Intermediate Hamiltonians for an algebraic well

In the continuum in three dimensions, H = −∇² + V(r) (ħ = 1, mass ½), with V(r) = −100/(1 + r²)^(3/2). Bound the lowest level E with ℓ = 0 and with ℓ = 1, by splitting off a solvable Coulomb Hamiltonian H₀ and projecting the rest on N functions. Errors, in brackets, are relative to the binding energy.

Bounds are rounded outwards (lower ones down, upper ones up), and the Sturmians' κ and Z in the safe direction. Errors come from the printed numbers.

Write H = H₀ + W with W > 0. By Cauchy–Schwarz, W ≥ Σ|i⟩(B⁻¹)ᵢⱼ⟨j| for any N functions, where Bᵢⱼ = ⟨i|1/W|j⟩. Bazley takes H₀'s lowest eigenstates, so the levels are bounded below by those of an N×N matrix, but capped at the first level of H₀ that is left out. Ritz's upper bound uses ⟨i|W|j⟩ in place of B⁻¹. Integrals and eigenvalues are enclosed in interval arithmetic, and errors are measured from the middle of a validated node count's interval. The tables give that matrix's lowest eigenvalue, the cap, and the resulting bounds.

For ℓ = 0, −67.704644 < E < −67.704643, and the next level is between −36.07 and −36.06. The base potential −41/r leaves W = 41/r − 100/(1 + r²)^(3/2). H₀'s levels begin −420.25, −1681/16 and −1681/36, and its first two reduced radial functions are r e^(−41r/2) and (1 − 41r/4)r e^(−41r/4). In the first, ⟨1/W⟩ ≈ 0.00238236, whose inverse 419.752 replaces ⟨W⟩ ≈ 741.548. For N = 2, with normalized functions, B ≈ [[0.00238236, −0.00155328], [−0.00155328, 0.0297082]] and B⁻¹ ≈ [[434.566, 22.7211], [22.7211, 34.8487]].
N | matrix's lowest | cap | lower | Ritz | lower, next level
1 | −0.50 | −1681/16 | −105.1 (55%) | 322 (576%) | −105.1 (191%)
2 | −75.93 | −1681/36 | −76.0 (12%) | −62.3 (8.0%) | −46.7 (29%)
3 | −71.83 | −1681/64 | −71.9 (6.2%) | −66.5 (1.8%) | −39.9 (11%)
4 | −70.66 | −16.81 | −70.7 (4.4%) | −66.91 (1.2%) | −39.7 (10%)
6 | −70.03 | −1681/196 | −70.1 (3.5%) | −67.08 (0.92%) | −39.4 (9.2%)
The cap sets the lower bound on E at N = 1.

The deeper base −110/r, tuned for N = 6, has the levels −3025, −756.25 and −3025/9. In its lowest state, ⟨1/W⟩ ≈ 0.0002564524, whose inverse 3899.36 replaces ⟨W⟩ ≈ 5950.15. For N = 2, with normalized functions, B ≈ [[0.0002564524, −0.0001010968], [−0.0001010968, 0.001118674]] and B⁻¹ ≈ [[4043.41, 365.411], [365.411, 926.938]].
N | matrix's lowest | cap | lower | Ritz | lower, next level
1 | 874.4 | −756.25 | −757 (1020%) | 2926 (4420%) | −757 (2000%)
2 | 34.9 | −3025/9 | −337 (398%) | 92 (236%) | −337 (834%)
3 | −55.29 | −3025/16 | −190 (181%) | −46.4 (31%) | −190 (427%)
4 | −67.539 | −121 | −121.0 (79%) | −66.6 (1.6%) | −121.0 (236%)
6 | −67.936 | −3025/49 | −67.94 (0.35%) | −67.55 (0.23%) | −61.8 (71%)
The cap sets the lower bound on E at N = 1, 2, 3 and 4.

Bound Coulomb states are not complete, but the Sturmians Sₙ, which are r e^(−κr) times Laguerre polynomials orthonormal in the weight 1/r, are. With a base −Z/r, they make H₀ + κ² diagonal, with entries 2κ(n + 1) − Z for n = 0, 1, …. Projecting W on Sₙ/r then proves E ≥ −κ² if that diagonal plus B⁻¹ is positive, and no omitted entry is negative. Any Z ≥ 39 keeps W positive, and Z is taken about as large as the omitted entries allow. The Ritz column uses its own κ, at which −κ² is its result. For N = 1, κ = 10.25 and Z = 41 give the entries −20.5 and 0, and B⁻¹ ≈ 29.8536 lifts the first to 9.4. For N = 2, κ = 8.2326 and Z = 49.3 give the entries −32.8348, −16.3696 and 0.0956. Then B ≈ [[0.02776025, −0.007353842], [−0.007353842, 0.04102109]], and the sum [[4.98392, 6.77975], [6.77975, 9.22351]] has determinant 0.0042.
N | κ | Z | lower | Sturmian Ritz | time
1 | 10.25 | 41 | −105.1 (55%) | −45.8 (32%) | 70 ms
2 | 8.2326 | 49.3 | −67.776 (0.11%) | −64.6 (4.6%) | 0.2 s
3 | 8.22927 | 65 | −67.721 (0.024%) | −67.667 (0.056%) | 0.4 s
4 | 8.228321 | 82 | −67.70527 (0.00093%) | −67.672 (0.048%) | 0.7 s
From below, two Sturmians beat the best result with six bound states.

For ℓ = 1, −49.2062524 < E < −49.2062523, and the next level is between −24.03 and −24.02. With the base −41/r, H₀'s levels begin −1681/16, −1681/36 and −1681/64, and its first two reduced radial functions are r²e^(−41r/4) and (1 − 41r/12)r²e^(−41r/6). In the first, ⟨1/W⟩ ≈ 0.01992215, whose inverse 50.1954 replaces ⟨W⟩ ≈ 119.385. For N = 2, with normalized functions, B ≈ [[0.01992215, −0.02621851], [−0.02621851, 0.1663958]] and B⁻¹ ≈ [[63.3273, 9.97830], [9.97830, 7.58202]].
N | matrix's lowest | cap | lower | Ritz | lower, next level
1 | −54.87 | −1681/36 | −54.9 (12%) | 14.4 (129%) | −46.7 (94%)
2 | −50.49 | −1681/64 | −50.5 (2.6%) | −48.83 (0.76%) | −30.4 (27%)
3 | −49.648 | −16.81 | −49.65 (0.90%) | −49.06 (0.30%) | −29.2 (22%)
4 | −49.470 | −1681/144 | −49.47 (0.54%) | −49.111 (0.19%) | −28.1 (17%)
6 | −49.377 | −1681/256 | −49.38 (0.35%) | −49.135 (0.14%) | −27.1 (13%)

The deeper base −110/r, tuned for N = 6, has the levels −756.25, −3025/9 and −3025/16. In its lowest state, ⟨1/W⟩ ≈ 0.000916347, whose inverse 1091.29 replaces ⟨W⟩ ≈ 1413.95. For N = 2, with normalized functions, B ≈ [[0.000916347, −0.000372183], [−0.000372183, 0.00262757]] and B⁻¹ ≈ [[1157.90, 164.012], [164.012, 403.811]].
N | matrix's lowest | cap | lower | Ritz | lower, next level
1 | 335.0 | −3025/9 | −337 (585%) | 658 (1440%) | −337 (1300%)
2 | 0.62 | −3025/16 | −190 (286%) | 26.7 (154%) | −190 (691%)
3 | −44.87 | −121 | −121.0 (146%) | −41.4 (16%) | −121.0 (404%)
4 | −49.1926 | −3025/36 | −84.1 (71%) | −49.171 (0.072%) | −84.1 (250%)
6 | −49.20756 | −3025/64 | −49.2076 (0.0027%) | −49.2044 (0.0038%) | −47.3 (97%)
The cap sets the lower bound on E at N = 1, 2, 3 and 4.

With Sturmians, the entries are 2κ(n + 2) − Z. For N = 1, κ = 7.059 and Z = 42.3 give the entries −14.064 and 0.054, and B⁻¹ ≈ 14.0655 lifts the first to 0.0015. For N = 2, κ = 7.0221 and Z = 56 give the entries −27.9116, −13.8674 and 0.1768. Then B ≈ [[0.03313427, −0.009177724], [−0.009177724, 0.04082430]], and the sum [[4.27273, 7.23537], [7.23537, 12.2544]] has determinant 0.0092.
N | κ | Z | lower | Sturmian Ritz | time
1 | 7.059 | 42.3 | −49.83 (1.3%) | −39.8 (19%) | 0.1 s
2 | 7.0221 | 56 | −49.31 (0.21%) | −48.86 (0.70%) | 0.3 s
3 | 7.01503 | 70 | −49.2107 (0.0090%) | −49.02 (0.38%) | 0.4 s
4 | 7.01483 | 84 | −49.2079 (0.0033%) | −49.2008 (0.011%) | 0.7 s
6 | 7.0147183 | 112 | −49.206273 (0.000042%) | −49.2052 (0.0021%) | 1.3 s
From below, six Sturmians beat the best result with six bound states.